Temple's bound by hand for the lowest S level of charges −3, −2, +7 with masses 1, 2, ∞

Particles 1, 2 and 3 have charges −3, −2, +7 and masses 1, 2, ∞, and move in continuous space. With ħ = 1,
H = p₁²/2 + p₂²/4 − 21/r₁ − 14/r₂ + 6/r₁₂,
where r₁ and r₂ are measured from particle 3.
The S sector has L = 0 and even parity. Its continuum starts at E∞ = −220.5, the 1s energy of the pair (1, 3). Enclose its lowest level E₁ with a single exponential, relative to the binding energy B = E∞ − E₁.

Bounds are rounded outwards (lower ones down, upper ones up). Gaps and the final percentages come from the printed numbers.

The next level. Removing the positive term 6/r₁₂ lowers the first levels to −416.5 (1s1s), −269.5 (1s2s) and −251.125 (2s1s). On 1s1s and 1s2s, r₁₂ has the matrix D ≈ [0.09189, −0.01455; −0.01455, 0.2275], and by Cauchy–Schwarz 1/r₁₂ is at least the operator that is D⁻¹ on them and 0 elsewhere (Bazley's projection). Adding 6D⁻¹ to their energies gives [−350.537, 4.219; 4.219, −242.857], with eigenvalues −350.70 and −242.69. 2s1s and the higher states stay put, so, rounding down, E₂ ≥ −251.2. With no level in between, (H − E₁)(H + 251.2) ≥ 0, which is Temple's E₁ ≥ ⟨H⟩ − σ²/(−251.2 − ⟨H⟩) for a state with ⟨H⟩ < −251.2 and variance σ².

An uncorrelated function. Take φ = exp(−19.5r₁ − 27r₂), with θᵢ the angle at particle i:
Hφ/φ = −372.375 − 1.5/r₁ − 0.5/r₂ + 6/r₁₂.
Here ⟨1/r₁⟩ = 19.5, ⟨1/r₂⟩ = 27 and ⟨1/r₁₂⟩ ≈ 14.0796, so ⟨H⟩ ≈ −372.375 − 29.250 − 13.500 + 84.478 = −330.647, which rounds up to −330.64. Also ⟨1/r₁₂²⟩ ≈ 340.084, ⟨1/r₁²⟩ = 760.5, ⟨1/(r₁r₁₂)⟩ = 670761/1922, ⟨1/r₂²⟩ = 1458 and ⟨1/(r₂r₁₂)⟩ = 416988/961. The covariances of 1/r₁, 1/r₂ and 1/r₁₂ are
[380.3, 0, 74.44; 0, 729.0, 53.76; 74.44, 53.76, 141.8].
Weighted by the coefficients in Hφ/φ, the diagonal gives 856 + 182 + 5105 and the cross terms −1662, so σ² ≈ 4480. Subtracting 4480/79.44 gives −387.1 ≤ E₁ ≤ −330.64.

A correlated function. Take φ = exp(−21r₁ − 28r₂ + 2.8r₁₂):
Hφ/φ = −422.38 + 1.8/r₁₂ + 58.8 cos θ₁ + 39.2 cos θ₂.
Here ⟨1/r₁₂⟩ ≈ 12.877, ⟨cos θ₁⟩ = 26380/35337 and ⟨cos θ₂⟩ = 6595/11779, so ⟨H⟩ ≈ −422.3800 + 23.1786 + 43.8957 + 21.9479 = −333.3578, which rounds up to −333.35. The covariances of 1/r₁₂, cos θ₁ and cos θ₂ are
[113.42, −1.2476, −0.93571; −1.2476, 0.13192, −0.044558; −0.93571, −0.044558, 0.22333].
Weighted by the coefficients in Hφ/φ, the diagonal gives 367.48 + 456.11 + 343.18 and the cross terms −601.55, so σ² ≈ 565.2. Subtracting 565.2/82.15 gives −340.24 ≤ E₁ ≤ −333.35.

For scale, a separate calculation with 91 Hylleraas terms gives −334.46580 ≤ E₁ ≤ −334.46483, whose upper end gives B ≈ 114. These are several choices of exp(−αr₁ − βr₂ + γr₁₂), some tuned on a coarse grid:
choice | α, β, γ | E₁ ≤ | σ² | E₁ ≥ | gap/B
hydrogenic | 21, 28, 0 | −326.86 | 5733 | −402.7 | 0.67
tuned for ⟨H⟩ at γ = 0 | 18.5, 25.5, 0 | −331.80 | 5010 | −394.0 | 0.55
tuned for Temple at γ = 0 | 19.5, 27, 0 | −330.64 | 4480 | −387.1 | 0.50
tuned for ⟨H⟩ | 20, 26.5, 2.1 | −333.85 | 989 | −345.82 | 0.11
tuned for Temple | 21, 28, 2.8 | −333.35 | 565.2 | −340.24 | 0.060
exact cusps | 21, 28, 4 | −332.44 | 1168.4 | −346.83 | 0.13

One more term, ψ = (1 + t f) exp(−21r₁ − 28r₂ + 2.8r₁₂), with t chosen for the lower bound:
f | t | E₁ ≤ | σ² | E₁ ≥ | gap/B
r₁₂² | −2.7 | −332.98 | 527 | −339.43 | 0.057
r₁r₂ cos θ₃ | 12 | −333.71 | 336 | −337.79 | 0.036
r₂² | 10 | −333.64 | 511.7 | −339.85 | 0.054
The table leaves out f = r₁₂, (r₁ − r₂)², r₁r₂, r₁, r₂ and (r₁₂ − r₂), each of which removes under 3% of the lower bound's error. For f = r₁r₂ cos θ₃, in Lehmann's form, E₁ ≥ −251.2 + ‖(H + 251.2)ψ‖²/⟨ψ|H + 251.2|ψ⟩ ≈ −251.2 − (7315.1 − 34.431t + 1.2111t²)/(82.158 + 0.0041017t − 0.0033188t²), which at t = 12 is at least −337.79.

Measured from −334.46483, that function's upper bound is 0.66% of B higher and its lower bound 2.9% lower, against 72% without repulsion. Bazley's small matrix itself gives E₁ ≥ −350.8, which is 14% lower.